Positive kernels for the spin-½ chain with XX couplings (1/r)(3/4)^(r − 1) and a transverse field

Each site n ∈ ℤ has a spin Sₙ of length ½ (ħ = 1), and

H = Σₙ Σᵣ J(r) (SˣₙSˣₙ₊ᵣ + SʸₙSʸₙ₊ᵣ) + Σₙ [−0.25 Sᶻₙ],

with J(r) = (1/r)(3/4)^(r − 1) for every r ≥ 1. Bound the ground-state energy per site, e, with no cut-off on the range.

Bounds are rounded outwards (lower ones down, upper ones up), and each term of a lower bound, such as the self-energy, is rounded down. Gaps and percentages come from the printed numbers.

For a block of ℓ adjacent spins with total spin T, let Q(ℓ) = (Tˣ)² + (Tʸ)² ≥ 0. Summed over positions, it holds each pair at distance r < ℓ with weight 2(ℓ − r), and each [(Sˣₙ)² + (Sʸₙ)²] with weight ℓ. Since J = 1, 3/8, 3/16, 27/256, 81/1280, 81/2048, … is convex, the numbers a(ℓ) = [J(ℓ − 1) − 2J(ℓ) + J(ℓ + 1)]/2 are positive: a(4) = 51/2560, a(5) ≈ 0.00923, a(6) ≈ 0.00480, a(7) ≈ 0.00269, …. Per site, the sum of a(ℓ)Q(ℓ) over ℓ ≥ 4 is ½G(0) [(Sˣₙ)² + (Sʸₙ)²] + Σᵣ G(r) [SˣₙSˣₙ₊ᵣ + SʸₙSʸₙ₊ᵣ], where G equals J for r ≥ 3 and continues inwards along a straight line, G(2) = 69/256, G(1) = 45/128 and G(0) = 111/256. G is called a positive kernel because this operator is nonnegative. Odd blocks have half-integer spin and Q ≥ 1/2, so it is even at least (1/2)[a(5) + a(7) + …] ≥ 0.0068.

Taking that operator out of H leaves J − G = 83/128 at r = 1 and 27/256 at r = 2, the short-range terms, and the self-energy −(111/512) [(Sˣₙ)² + (Sʸₙ)²] = −111/1024. Apart from that constant, this is the sum of the translates of

K = (83/256) (Sˣ₁Sˣ₂ + Sʸ₁Sʸ₂ + Sˣ₂Sˣ₃ + Sʸ₂Sʸ₃) + (27/256) (Sˣ₁Sˣ₃ + Sʸ₁Sʸ₃) − (1/12) (Sᶻ₁ + Sᶻ₂ + Sᶻ₃),

and so at least K's lowest level per site. The sectors of K begin at 0.125 for total Sᶻ = −3/2 (1 state), −0.163 for −½ (3), −0.2461 for ½ (3) and −0.125 for 3/2 (1). So e ≥ −0.2461 − 0.1084 + 0.0068 = −0.3477.

A matrix-product state of bond dimension 24, with blocks of over 49 spins bounded piecewise by Cauchy–Schwarz, gives e ≤ −0.2787. It has ⟨Q(4)⟩ = 0.55, ⟨Q(5)⟩ = 0.71, ⟨Q(6)⟩ = 0.70, ⟨Q(7)⟩ = 0.85 and ⟨Q(12)⟩ = 1.16. Its Σ a(ℓ)[⟨Q(ℓ)⟩ − min Q(ℓ)] over 4 ≤ ℓ ≤ 49 is 0.021, which is 30% of the gap from −0.2787 down to −0.3477.

Using only blocks with ℓ ≥ 6 gives G(0), …, G(4) ≈ 0.1819, 0.1582, 0.1345, 0.1107, 0.0870, so J − G ≈ 0.8418, 0.2405, 0.0768, 0.0185. Sharing each remaining term unevenly among its copies on five spins gives

K = 0.18 (Sˣ₁Sˣ₂ + Sʸ₁Sʸ₂) + 0.2409 (Sˣ₂Sˣ₃ + Sʸ₂Sʸ₃) + 0.2409 (Sˣ₃Sˣ₄ + Sʸ₃Sʸ₄) + 0.18 (Sˣ₄Sˣ₅ + Sʸ₄Sʸ₅) + 0.12 (Sˣ₁Sˣ₃ + Sʸ₁Sʸ₃) + 0.0005 (Sˣ₂Sˣ₄ + Sʸ₂Sʸ₄) + 0.12 (Sˣ₃Sˣ₅ + Sʸ₃Sʸ₅) + 0.0384 (Sˣ₁Sˣ₄ + Sʸ₁Sʸ₄) + 0.0384 (Sˣ₂Sˣ₅ + Sʸ₂Sʸ₅) + 0.0185 (Sˣ₁Sˣ₅ + Sʸ₁Sʸ₅) − 0.01 Sᶻ₁ − 0.09 Sᶻ₂ − 0.05 Sᶻ₃ − 0.09 Sᶻ₄ − 0.01 Sᶻ₅.

The lowest sectors of K begin at −0.255 for total Sᶻ = −½, −0.2561 for ½, −0.228 for 3/2 and −0.125 for 5/2. So e ≥ −0.2561 − 0.0455 (self-energy) + 0.0021 (odd blocks) − 0.0001 (rounding of the couplings) = −0.2996.

Below, couplings that fit in a cluster are bounded by minimizing over density matrices with equal left and right marginals. The longer ones are each set to their least value, −0.5 J(r), or absorbed in a kernel that equals J at those distances. It is the straight line, or an optimized one that may hold any squares of weighted sums of 25 adjacent spins and reweight the odd blocks. A gap is the distance to −0.2787 as a fraction of |e| ≈ 0.2787.

spins | ΣJ beyond the cluster | bond by bond | gap | straight line | gap | optimized | gap | its time
3 | 0.47 | −0.516 | 85% | −0.325 | 17% | −0.319 | 14% | 0.1 s
4 | 0.29 | −0.480 | 72% | −0.307 | 10% | −0.306 | 9.8% | 0.1 s
5 | 0.18 | −0.374 | 34% | −0.2991 | 7.3% | −0.297 | 6.6% | 0.2 s
6 | 0.12 | −0.357 | 28% | −0.292 | 4.8% | −0.291 | 4.4% | 0.2 s
7 | 0.078 | −0.321 | 15% | −0.290 | 4.1% | −0.2882 | 3.4% | 0.6 s
8 | 0.052 | −0.31201 | 12% | −0.2858 | 2.5% | −0.2854 | 2.4% | 6 s

Altogether −0.2854 ≤ e ≤ −0.2787. The lower bound comes from the table's optimized entry for eight spins, by a separate certificate that is not printed. On eight spins the optimized kernel leaves a gap of 0.0067, 5.0 times smaller than the 0.03331 from bounding far bonds one by one. The kernels there, and the uncertified means of SˣₙSˣₙ₊ᵣ + SʸₙSʸₙ₊ᵣ, are:

r | J | straight-line G | optimized G | mean with the optimized G | in the trial state
0 | – | 0.061 | 0.047 | – | –
1 | 1.0 | 0.056 | 0.042 | −0.314 | −0.306
2 | 0.38 | 0.050 | 0.037 | 0.166 | 0.158
3 | 0.19 | 0.044 | 0.032 | −0.143 | −0.124
4 | 0.11 | 0.039 | 0.028 | 0.128 | 0.102
5 | 0.063 | 0.033 | 0.025 | −0.128 | −0.086
6 | 0.040 | 0.028 | 0.023 | 0.143 | 0.078
7 | 0.025 | 0.022 | 0.020 | −0.165 | −0.069